Bounds from concavity in the ionic Hubbard model on the tetramerized chain at n = 3/2

Spin-½ electrons move on an infinite one-dimensional lattice with sites A, B, C and D in each cell. Each cell's bonds, with the far end's cell offset in brackets, are of four types:
  α (in tetramers): A–B, with t = 1
  β (in tetramers): B–C, with t = 1
  γ (in tetramers): C–D, with t = 1
  δ (between tetramers): D–A(1), with t = 0.3
Each site has two bonds.

  H = −Σ_bonds t T_ij + Σ_sites [U d_i + ε n_i],

with T_ij = Σ_σ (c†_iσ c_jσ + h.c.), n_i = n_i↑ + n_i↓ and d_i = n_i↑ n_i↓. Here U = 12; ε = −1 on A and C; ε = 1 on B and D. There are n = 3/2 electrons per site, or 6 per cell, and e is the ground-state energy per site. Let x = 1 be the size of ε. What do energy bounds at other values of x prove about w = ⟨∂H/∂x⟩ per site, in any ground state at x = 1?

Bounds on e and w are rounded outwards (lower ones down, upper ones up). Gaps come from the printed numbers.

Here w = −0.25⟨n_i on A⟩ + 0.25⟨n_i on B⟩ − 0.25⟨n_i on C⟩ + 0.25⟨n_i on D⟩, averaged over equivalent terms. The ground state at x = 1 is a trial state at any other x, so e(x) ≤ e(1) + (x − 1)w. A lower bound at a larger x therefore limits w from below, and one at a smaller x from above.

Lower bounds come from Anderson's argument. In a symmetry-averaged state equivalent terms have equal means, so one cell of H − μ Σ n_i has the same mean as any cluster operator h with the same total coefficient for each type of term. That mean is at least the lowest level of h over all particle numbers, or the sum of these if several clusters share h. The coefficients are optimized on the sites A0 B0 C0 D0 (I) and B0 C0 D0 A1 (II), and then on A0 B0 C0 D0 A1 B1 C1, there with T_ij and S_i·S_j allowed on further pairs (S_i the spin at i), in 2 s a point. Sites are named by position, so B1 is site B of cell 1. Upper bounds are from matrix-product states of bond dimension up to 56. The gap between the two is given relative to the energy that the upper bound gains over uncorrelated sites, filled at random so as to minimize just the on-site terms.

At x = 1, with sites numbered from 1 as listed, the coefficients on four sites, at μ = 12.05, round to
  h on I = −T_12 − 0.85 T_23 − 0.16 T_34 + 7.37 d_1 + 12.06 d_2 + 6.35 d_3 − 0.07 d_4 − 8.26 n_1 − 11.05 n_2 − 6.87 n_3.
  h on II = −0.15 T_12 − 0.84 T_23 − 0.3 T_34 + 4.63 d_4 − 0.06 d_1 + 5.65 d_2 + 12.07 d_3 − 4.79 n_4 − 6.18 n_2 − 11.05 n_3.
With 0, 1, 2, … electrons the lowest levels are about 0.00, −11.51, −19.93, −26.72, −28.02, −28.369, −28.368, −28.368, −26.65 on I; 0.00, −11.20, −17.57, −22.36, −23.05, −23.184, −23.186, −23.188, −21.75 on II. The proved minima give e ≥ [−28.3686 − 23.1877 + 12.05 × 6]/4 ≥ 5.1859. A separate certificate, not shown, has less rounded coefficients, and its own minima over all particle numbers give 5.1865.

At x = 2, the coefficients on four sites, at μ = 11.539, round to
  h on I = −T_12 − 0.876 T_23 − 0.154 T_34 + 5.408 d_1 + 12.023 d_2 + 6.304 d_3 − 0.027 d_4 − 6.799 n_1 − 9.532 n_2 − 7.117 n_3 − 0.012 n_4.
  h on II = −0.124 T_12 − 0.846 T_23 − 0.3 T_34 + 6.592 d_4 − 0.023 d_1 + 5.696 d_2 + 12.027 d_3 − 6.74 n_4 − 0.007 n_1 − 6.422 n_2 − 9.527 n_3.
The levels are about 0.00, −10.09, −17.53, −24.03, −25.57, −26.140, −26.140, −26.140, −23.21 on I; 0.00, −9.77, −16.57, −23.01, −23.72, −23.839, −23.839, −23.838, −21.10 on II. The proved minima give e ≥ [−26.1404 − 23.8388 + 11.539 × 6]/4 = 4.8137.

The table's other lower bounds, including all those on 7 sites, come from separate certificates that are not shown. Unless stated otherwise, what follows uses the better lower bound in each row.
x | lower bound, 4 sites | lower bound, 7 sites | upper bound | uncorrelated sites | gap
0 | 5.3560 | 5.3905 | – | – | –
0.25 | 5.3441 | 5.3765 | – | – | –
0.5 | 5.3097 | 5.3370 | 5.3387 | 5.7500 | 0.41%
0.75 | 5.2559 | 5.2774 | – | – | –
1 | 5.1865 | 5.2030 | 5.2037 | 5.5000 | 0.24%
1.5 | 5.0142 | 5.0242 | – | – | –
2 | 4.8137 | 4.8204 | 4.8206 | 5.0000 | 0.11%
3 | 4.3707 | 4.3746 | – | – | –
4 | 3.9015 | 3.9044 | – | – | –

The chords from x = 1 are:
  to 0: w ≤ (5.2037 − 5.3905) ≤ −0.186
  to 0.25: w ≤ (5.2037 − 5.3765)/0.75 ≤ −0.230
  to 0.5: w ≤ (5.2037 − 5.3370)/0.5 ≤ −0.266
  to 0.75: w ≤ (5.2037 − 5.2774)/0.25 ≤ −0.294
  to 1.5: w ≥ (5.0242 − 5.2037)/0.5 ≥ −0.359
  to 2: w ≥ (4.8204 − 5.2037) ≥ −0.384
  to 3: w ≥ (4.3746 − 5.2037)/2 ≥ −0.415
  to 4: w ≥ (3.9044 − 5.2037)/3 ≥ −0.434
So −0.359 ≤ w ≤ −0.294, from x = 1.5 and 0.75. The trial state has −0.323 (uncertified). With four sites the range is −0.379 to −0.212.

At x = 0.5 the best chords go to 0.75 and 0.25: w ≥ (5.2774 − 5.3387)/0.25 ≥ −0.246 and w ≤ (5.3387 − 5.3765)/0.25 ≤ −0.151, against −0.205 in the trial state.
At x = 2 the best chords go to 3 and 1.5: w ≥ (4.3746 − 4.8206) ≥ −0.446 and w ≤ (4.8206 − 5.0242)/0.5 ≤ −0.407, against −0.425 in the trial state.
Thus w falls by at least 0.161 from x = 0.5 to 2. Concavity also fills in the table: e(1.25) is at least the average of 5.2030 and 5.0242, so at least 5.1136, and at most 5.2037 + 0.25 × (−0.294) ≤ 5.1302.